Two bosons on a ring with a well

Two bosons (ħ = m = 1) move in the continuum on a ring of circumference 6, with −3 ≤ x ≤ 3, in the potential v(x) = −0.2χ[−0.25, 0.25], where χ is 1 on its interval and 0 elsewhere. They have the softened dipolar repulsion w(r) = 2/(r² + 1)^(3/2) along the chord r = (6/π)|sin(πΔx/6)|. E is the lowest level without flux. What does a flux Φ of half a quantum do?

Bounds, including those on w and one-particle levels, are rounded outwards (lower ones down, upper ones up). Gaps come from the printed numbers.

The lowest one-particle levels are:
Φ | orbital | free wavenumber | energy to first order in v | certified at least
0 | 1 | 0 | 0 − 0.017 | −0.019
0 | 2, 3 | ±(1/3)π | 0.548 − 0.017 ± 0.016 | 0.515, 0.547
½ | 1, 2 | ±(1/6)π | 0.137 − 0.017 ± 0.016 | 0.102, 0.136
Dropping w gives E ≥ −2 × 0.019 = −0.038, and w ≥ w(6/π) ≥ 0.199 raises that to 0.161.

A preliminary trial state gives E ≤ 0.48. Bazley's inequality w ≥ P[P(w + c)⁻¹P]⁻¹P − c holds for any projection P and shift c > 0. If P keeps the orbital products with energy under the cutoff 0.48 + c, all others stay at or above 0.48, and a finite matrix gives the bound. For the orbitals (1,1) alone, ⟨w⟩ ≈ 0.705 would become 1/0.9969 − 0.5 ≈ 0.503 at c = 0.5. The cutoff 0.98 keeps (1,1), (1,2) and (1,3), where 1/(w + 0.5) ≈ [[0.997, −0.033, 0], [−0.033, 0.744, 0], [0, 0, 0.750]]. From unrounded entries and orbital energies, H becomes [[0.4683, 0.0440, 0], [0.0440, 1.3444, 0], [0, 0, 1.3622]], which gives 0.466. The final trial state's main configurations in the first eight orbitals have these uncertified weights.
orbitals | energy | in that matrix's lowest state | in the final trial state
(1,1) | −2 × 0.019 = −0.038 | 0.9975 | 0.8871
(2,2) | 2 × 0.515 = 1.030 | left out | 0.0595
(3,3) | 2 × 0.547 = 1.094 | left out | 0.0506
(1,2) | −0.019 + 0.515 = 0.496 | 0.0025 | 0.0025
all others | – | under 0.0005 | 0.0003

Rayleigh–Ritz gives upper bounds, and gaps are relative to w's effect, 0.518.
c | cutoff | states | lower | upper | gap | time
0.5 | 0.98 | 3 | 0.46 | 0.67 | 41% | 20 ms
3 | 3.48 | 12 | 0.4796 | 0.4813 | 0.33% | 20 ms
10 | 10.48 | 34 | 0.4799882 | 0.4799955 | 0.0014% | 20 ms
So 0.4799882 ≤ E ≤ 0.4799955. The trial state has ⟨w⟩ ≈ 0.393 and largest natural occupations 1.778, 0.120, 0.101, under 0.001.

The same method encloses the other state.
state | bound without w | main orbitals and weight | lower | upper | minus E
lowest level at Φ = ½ | 0.204 | (1,2), 90% | 0.7404131 | 0.7404196 | [0.2604176, 0.2604314]
The flux raises the ground state by between 0.2604176 and 0.2604314.

Other repulsions give:
w | ground state at Φ = 0 | at Φ = ½ | shift
0.2/(r² + 1)^(3/2) | [0.03165, 0.03166] | [0.28919, 0.28920] | [0.25753, 0.25755]
0.5/(r² + 1)^(3/2) | [0.12471, 0.12472] | [0.39475, 0.39477] | [0.27003, 0.27006]
1/(r² + 1)^(3/2) | [0.26002, 0.26004] | [0.52581, 0.52582] | [0.26577, 0.26580]
3/(r² + 1)^(3/2) | [0.66172, 0.66173] | [0.91925, 0.91926] | [0.25752, 0.25754]